Cutting teropyrene into fragments: lower bounds in the Hubbard model

The molecule is C₃₆H₁₈, with the SMILES c1cc2ccc3c4ccc5c6ccc7cccc8ccc(c9ccc(c%10ccc(c1)c2c3%10)c4c59)c6c78. Its 36 carbons, numbered in that order, have one π orbital each, and the 45 bonds are 1–2–…–30, 31–32, 33–34, 35–36, 1–30, 3–31, 6–32, 7–33, 10–34, 11–35, 14–36, 18–36, 21–35, 22–34, 25–33, 26–32 and 29–31. The Hamiltonian is H = −t Σ hᵢⱼ + U Σ nᵢ↑nᵢ↓, where hᵢⱼ = Σσ (c†ᵢσ cⱼσ + h.c.) hops along a bond. Here t = 1 and U = 2, so energies are in units of t.

We bound E₀, the lowest energy of this finite lattice model with 36 π electrons, using interacting pieces of at most six atoms.

Bounds are rounded outwards (lower ones down, upper ones up), unless marked “about”. Gaps and percentages come from the printed numbers.

From above, the best determinant found, which breaks spin symmetry with |n↑ − n↓| up to 0.18, gives −33.699 and a matrix-product state of bond dimension 300 gives E₀ ≤ −35.832, with a hopping energy of −49.4. For a lower bound, put xᵢ = nᵢ − 1 and qᵢ = xᵢ²/2. Since Σxᵢ = 0, the on-site terms equal 2Σqᵢ. If H is cut into pieces, E₀ is at least the sum of their lowest eigenvalues, each taken over all electron numbers N and spins S (Anderson's bound).

Start with the stars (an atom and its neighbours). Each term is shared equally among those of the 36 pieces that contain it. Like pieces share a row.

piece | how many | N, S | energy ≥
−(1/2)(h₁₂ + h₂₃) + (2/3)(q₁ + q₂) + (1/2)q₃ | 16 | 3, 1/2 | −1.0743
−(1/2)(h₁₂ + h₁,₃₀) + (2/3)(q₁ + q₂ + q₃₀) | 2 | 3, 1/2 | −1.0513
−(1/2)(h₂₃ + h₃₄ + h₃,₃₁) + (2/3)(q₂ + q₄) + (1/2)(q₃ + q₃₁) | 4 | 4, 1 | −1.3877
−(1/2)(h₃,₃₁ + h₂₉,₃₁ + h₃₁,₃₂) + (1/2)(q₃ + q₂₉ + q₃₁ + q₃₂) | 6 | 4, 1 | −1.4242
−(1/2)(h₅₆ + h₆₇ + h₆,₃₂) + (2/3)q₅ + (1/2)(q₆ + q₇ + q₃₂) | 8 | 4, 1 | −1.4061

So E₀ ≥ −16×1.0743 − 2×1.0513 − 4×1.3877 − 6×1.4242 − 8×1.4061 = −44.6362. The pieces' ground states disagree: ⟨h₅₆⟩ is 1.09 in {5, 6, 7, 32} but 1.41 in {4, 5, 6} (the symmetry-averaged trial state has 1.00), and ⟨q₃₁⟩ is 0.114 in {6, 26, 31, 32} but 0.222 in {3, 29, 31, 32} (the trial state has 0.198). Moving a little of a term to the piece where it contributes the higher energy raises the sum.

The next table tunes the shares, then adds a free-electron piece that spans the whole graph (its minimum is −Σ|one-electron levels|), and then lets overlapping pieces trade terms Sᵢ·Sⱼ, xᵢxⱼ and longer hops that cancel in the sum.

pieces | how many | atoms in each | equal | tuned | free piece | trades | gap/hopping energy | seconds
bonds | 45 | 2 | −73.83 | −73.79 | −47.60 | −47.60 | 24% | 3.5
stars | 36 | 3–4 | −44.64 | −41.15 | −40.82 | −40.69 | 9.8% | 4.6
connected triples | 72 | 3 | −50.70 | −48.19 | −43.01 | −42.91 | 14% | 8.0
hexagons | 10 | 6 | −44.69 | −44.58 | −41.01 | −40.76 | 10% | 12
connected sets of four | 136 | 4 | −51.26 | −40.78 | −40.43 | −39.31 | 7.0% | 38
bonds with all their neighbours | 45 | 4–6 | −44.89 | −40.47 | −40.08 | −37.84 | 4.1% | 80

For the bonds with all their neighbours, the three steps remove 49%, 4% and 25% of the equal shares' gap. The stars end above the hexagons, although the latter have up to six atoms. Without the free piece, the tuned bonds do worse than simply dropping U, which gives about −51.69.

Here is a whole certificate on the bonds with all their neighbours, with the shares from the column “tuned” rounded. 10 pieces are left with no terms. Copies are images under the symmetries of H. A piece's slack is its mean in the symmetry-averaged trial state less its bound.

piece | copies | N, S | energy ≥ | slack
−0.2h₂₃ − 0.15(h₃₄ + h₃,₃₁) − 0.05q₁ + 0.25q₂ + 0.4q₃ | 4 | tie, 3 to 7 electrons | −0.481 | 0.072
−0.55h₁₂ − 0.45h₁,₃₀ − 0.1h₂₃ + 1.05q₁ + 0.9q₂ − 0.15q₃ + 0.5q₃₀ | 4 | 3, 1/2 or 5, 1/2 | −1.070 | 0.101
−0.6h₂₃ − 0.75h₃₄ − 0.4h₃,₃₁ − 0.3h₄₅ + 0.3q₂ + 1.45q₃ + 1.35q₄ + 0.1q₅ − 0.1q₃₁ | 4 | 4, 0 or 6, 0 | −1.868 | 0.206
−0.1(h₂₃ + h₃₄) − 0.15h₃,₃₁ − 0.05(h₂₉,₃₁ + h₃₁,₃₂) + 0.05q₂ + 0.3q₃ + 0.25q₃₁ | 4 | tie, 5 to 7 electrons | −0.390 | 0.043
−0.25(h₃,₃₁ + h₂₉,₃₁) − 0.55(h₆,₃₂ + h₂₆,₃₂) − 0.9h₃₁,₃₂ + 1.7q₃₁ + 2q₃₂ | 2 | tie, 4 to 8 electrons | −2.091 | 0.277
−0.7h₄₅ − 0.95h₅₆ − 0.4(h₆₇ + h₆,₃₂) + 0.65q₄ + 1.9q₅ + 1.8q₆ | 4 | tie, 4 to 6 electrons | −2.224 | 0.267
−0.05(h₅₆ + h₆,₃₂ + h₇₈ + h₇,₃₃) − 0.1h₆₇ + 0.2q₆ + 0.25q₇ | 4 | tie, 4 to 8 electrons | −0.250 | 0.035
−0.45(h₆₇ + h₇,₃₃) − 0.9h₇₈ − 0.5h₈₉ + 1.6q₇ + 1.65q₈ + 0.35q₉ | 4 | tie, 4 to 6 electrons | −2.112 | 0.258
−0.05(h₆₇ + h₇₈ + h₇,₃₃ + h₂₅,₃₃ + h₃₃,₃₄) + 0.15q₇ + 0.1q₃₃ | 4 | tie, 4 to 8 electrons | −0.244 | 0.040
−0.4(h₇,₃₃ + h₁₀,₃₄ + h₂₂,₃₄ + h₂₅,₃₃) − 0.8h₃₃,₃₄ + 1.8(q₃₃ + q₃₄) | 1 | tie, 4 to 8 electrons | −1.993 | 0.259

So E₀ ≥ −4×0.481 − 4×1.070 − 4×1.868 − 4×0.390 − 2×2.091 − 4×2.224 − 4×0.250 − 4×2.112 − 4×0.244 − 1.993 = −40.731. The slacks of all copies add up to 4.901, which is this certificate's gap up to rounding, and 22% of that lies in the piece on {4, 5, 6, 7, 32} and its images. The best entry in the table of all the cuts gives −37.84 ≤ E₀ ≤ −35.832.